Blume–Capel model on the fcc lattice of corners and face centres, with J₁, J₁′, h and D

The infinite fcc lattice of corners and face centres consists of the integer points (x, y, z) with no odd coordinate (type A) or two (type B), with metric R² = x² + y² + z². Each site has a spin S = 0 or ±1, and H = Σ J SᵢSⱼ + Σ D Sᵢ² − Σ h Sᵢ, counting each pair once, with couplings labelled by symmetry class.

class | R² | example | pairs per site
1 | 2 | (0,0,0) to (1,1,0), A–B | 3
1′ | 2 | (1,1,0) to (1,0,1), B–B | 3

Bound the ground-state energy per site, E₀, for (J₁, J₁′, h, D) = (−8, 2, 5, 1), (10, 9, 43, 28) and (−4, 3, 1, 10).

With spatial averages M = ⟨S⟩, Q = ⟨S²⟩ and C = ⟨SᵢSⱼ⟩, the energy per site is E = 3J₁C₁ + 3J₁′C₁′ − (1/4)hM_A − (3/4)hM_B + (1/4)DQ_A + (3/4)DQ_B. An inequality that holds in every state of a small cluster can be averaged over all the cluster's symmetry images. That makes it a linear constraint on these moments in any configuration, periodic or not. Below, a, b, c, … are the values on a cluster's sites, in order, and brackets give the classes of their pairs. Each step adds a constraint that the last optimum violates, and minimizes E again. The steps were picked from a wider search, with the final certificate known.

For (−8, 2, 5, 1), E = −(5/4)M_A − (15/4)M_B + (1/4)Q_A + (3/4)Q_B − 24C₁ + 6C₁′. Term by term, E ≥ −35 at the moments (M_A, M_B, Q_A, Q_B, C₁, C₁′) = (1, 1, 0, 0, 1, −1).
On the site a (1,1,0) [type B], the integer N = a has ⟨N⟩ = M_B and ⟨N²⟩ = Q_B, so N(N−1) ≥ 0 gives L₁ = −M_B + Q_B ≥ 0. It was −1 at the last optimum; now linear programming gives E ≥ −137/4 at (1, 1, 0, 1, 1, −1).
On (0,0,0) [type A], (a)(a−1) ≥ 0 gives L₂ = −M_A + Q_A ≥ 0. It was −1; now E ≥ −34 at (1, 1, 1, 1, 1, −1).
On (1,1,0), (1,0,1) [types BB; in class 1′], (a+b)(a+b−1) ≥ 0 gives L₃ = −M_B + Q_B + C₁′ ≥ 0. It was −1; now E ≥ −121/4 at (1, 0, 1, 1, 1, −1).
On (0,0,0), (1,1,0) [types AB; in class 1], (a−b)(a−b−1) ≥ 0 gives L₄ = −M_A + M_B + Q_A + Q_B − 2C₁ ≥ 0. It was −1; now E ≥ −29 at (0, 0, 1, 1, 1, −1).
On the equilateral triangle a (0,0,0), b (1,1,0), c (1,0,1) [types ABB; ab, ac in class 1; bc in 1′], (2a−b−c)(2a−b−c+1) ≥ 0 gives L₅ = M_A − M_B + 2Q_A + Q_B − 4C₁ + C₁′ ≥ 0. It was −2; now E ≥ −185/8 at (1, 1/2, 1, 1, 3/4, −1/2).
On the sites of L₄, −a + b − ab ≥ −1 in all 3² states, so L₆ = 1 − M_A + M_B − C₁ ≥ 0. It was −1/4; now E ≥ −361/16 at (1, 3/4, 1, 1, 3/4, −1/4).
On the sites of L₃, (a+b−1)(a+b−2) ≥ 0 gives L₇ = 1 − 3M_B + Q_B + C₁′ ≥ 0. It was −1/2; now E ≥ −22 at (1, 1, 1, 1, 1, 1).
The certificate is E + 22 = (39/8)L₅ + (9/2)L₆ + (9/8)L₇ + (13/8)(1 − M_A) + (19/2)(1 − Q_A) + (21/4)(1 − Q_B), in which no term is negative. From above, a search of periodic cells suggests S = +1 everywhere. Per cell SᵢSⱼ sums to 12 over 12 and 12 over 12 pairs, which matches the optimum, so E₀ = −22.
Relative to the ordering energy (a uniformly random configuration’s energy minus this one’s), 2/3 + 22 = 68/3, the gap went 57%, 54%, 53%, 36%, 31%, 5.0%, 2.5%, 0, and dropping one constraint reopens it to 31% (L₅), 5.0% (L₆) or 2.5% (L₇). As M_B = 1 − (1/2)L₅ + 2L₆ + (1/2)L₇ − (5/2)(1 − M_A) − (1 − Q_A), and M_B ≤ 1 always, any configuration within ε of E₀ has 1 − (20/13)ε ≤ M_B ≤ 1.

For (10, 9, 43, 28), E = −(43/4)M_A − (129/4)M_B + 7Q_A + 21Q_B + 30C₁ + 27C₁′. With L₁ to L₇, E ≥ −339/8 at (1, 1/2, 1, 1, −1, −1/2).
On the sites of L₄, (a+b)(a+b−1) ≥ 0 gives L₈ = −M_A − M_B + Q_A + Q_B + 2C₁ ≥ 0. It was −3/2; now E ≥ −29 at (0, 0, 1, 1, −1, −1).
On the sites of L₅, (a+b+c)(a+b+c−1) ≥ 0 gives L₉ = −M_A − 2M_B + Q_A + 2Q_B + 4C₁ + 2C₁′ ≥ 0. It was −3; now E ≥ −99/8 at (1, 1/2, 1, 1, 0, −1/2).
On the sites of L₄, −a − b + ab ≥ −1 in all 3² states, so L₁₀ = 1 − M_A − M_B + C₁ ≥ 0. It was −1/2; now E ≥ −21/2 at (1/2, 1/2, 1/2, 1, 0, −1/2).
On the regular tetrahedron a (0,0,0), b (1,1,0), c (1,0,1), d (0,1,1) [types ABBB; ab, ac, ad in 1; bc, bd, cd in 1′], N = a+b+c+d has ⟨N⟩ = M_A + 3M_B and ⟨N²⟩ = Q_A + 3Q_B + 6C₁ + 6C₁′, so (N−1)(N−2) ≥ 0 gives L₁₁ = 2 − 3M_A − 9M_B + Q_A + 3Q_B + 6C₁ + 6C₁′ ≥ 0. It was −7/2; now E ≥ −33/8 at (5/8, −3/8, 5/8, 5/8, 0, −1).
On the sites of L₃, a + b + ab ≥ −1 in all 3² states, so L₁₂ = 1 + 2M_B + C₁′ ≥ 0. It was −3/4; now E ≥ −65/16 at (0, −1/12, 0, 3/4, 0, −5/6).
On (1,1,0), (1,0,1), (0,1,1) [types BBB; all pairs in class 1′], (a+b+c)(a+b+c−1) ≥ 0 gives L₁₃ = −M_B + Q_B + 2C₁′ ≥ 0. It was −5/6; now E ≥ −15/4 at (1, 0, 1, 0, 0, 0).
The certificate is E + 15/4 = (45/16)L₁ + (7/16)L₂ + (75/16)L₉ + (15/8)L₁₁ + (51/16)L₁₃. Take S = +1 at (0,1,1); otherwise S = 0, with periods (2,0,0), (0,2,0), (0,0,2) (4-site cell). Per cell SᵢSⱼ sums to 0 over 12 and 0 over 12 pairs, and the moments are (0, 1/3, 0, 1/3, 0, 0), so E₀ = −15/4.
Relative to the ordering energy, 56/3 + 15/4 = 269/12, the gap went 172%, 113%, 38%, 30%, 1.7%, 1.4%, 0, and dropping one constraint reopens it to 38% (L₉), 18% (L₁₁) or 1.4% (L₁₃). Dropping just L₁ or L₂ costs nothing.

For (−4, 3, 1, 10), E = −(1/4)M_A − (3/4)M_B + (5/2)Q_A + (15/2)Q_B − 12C₁ + 9C₁′. With L₁ to L₁₃, E ≥ −271/60 at (−1/3, −2/5, 1, 0, 7/15, −1/5).
On the sites of L₃, (a+b)(a+b+1) ≥ 0 gives L₁₄ = M_B + Q_B + C₁′ ≥ 0. It was −3/5; now E ≥ −33/8 at (1/7, −3/14, 1, 9/14, 9/14, −3/7).
On the sites of L₅, (b+c−a)(b+c−a+1) ≥ 0 gives L₁₅ = −M_A + 2M_B + Q_A + 2Q_B − 4C₁ + 2C₁′ ≥ 0. It was −12/7; now E ≥ −15/8 at (−1/2, 0, 1, 0, 3/8, 0).
On the sites of L₄, (a−b)(a−b+1) ≥ 0 gives L₁₆ = M_A − M_B + Q_A + Q_B − 2C₁ ≥ 0. It was −1/4; now E ≥ −29/16 at (0, 1/4, 1, 1/4, 1/2, 0).
On the sites of L₁₁, N = b+c+d−a has ⟨N⟩ = −M_A + 3M_B and ⟨N²⟩ = Q_A + 3Q_B − 6C₁ + 6C₁′, so N(N−1) ≥ 0 gives L₁₇ = M_A − 3M_B + Q_A + 3Q_B − 6C₁ + 6C₁′ ≥ 0. It was −2; now E ≥ −1/28 at (−1/7, 0, 1, 0, 3/7, 2/7).
On the sites of L₃, (a−b)(a−b−1) ≥ 0 gives L₁₈ = Q_B − C₁′ ≥ 0. It was −2/7; now E ≥ 0 at (0, 0, 0, 0, 0, 0).
The certificate is E = (5/12)L₁ + (1/8)L₄ + (5/12)L₁₄ + (5/4)L₁₅ + (9/8)L₁₇ + (2/3)L₁₈. Take S = 0 everywhere. Per cell SᵢSⱼ sums to 0 over 12 and 0 over 12 pairs, which matches the optimum, so E₀ = 0.
Relative to the ordering energy, 20/3, the gap went 68%, 62%, 28%, 27%, 0.54%, 0, and dropping one constraint reopens it to 15% (L₁₅), 27% (L₁₇) or 0.54% (L₁₈). Dropping just L₁, L₄ or L₁₄ costs nothing. For general couplings the multipliers are (6J₁ + 12J₁′ + 13h − 2D)/12 on L₁, (12J₁ − h + 5D)/8 on L₄, (24J₁ + 12J₁′ − 5h + 7D)/12 on L₁₄, (h − 6J₁ − 2D)/4 on L₁₅, (D − h)/8 on L₁₇ and (D − 3J₁ − 6J₁′ − 2h)/3 on L₁₈. Varying h alone, the proof holds for 8/13 ≤ h ≤ 2. Above 2 the structure is beaten by S = +1 where y ≡ 0 mod 2; otherwise S = 0 (4-site cell), with moments (1, 1/3, 1, 1/3, 1/3, 0).

The searches whose results were kept took 0.3 s.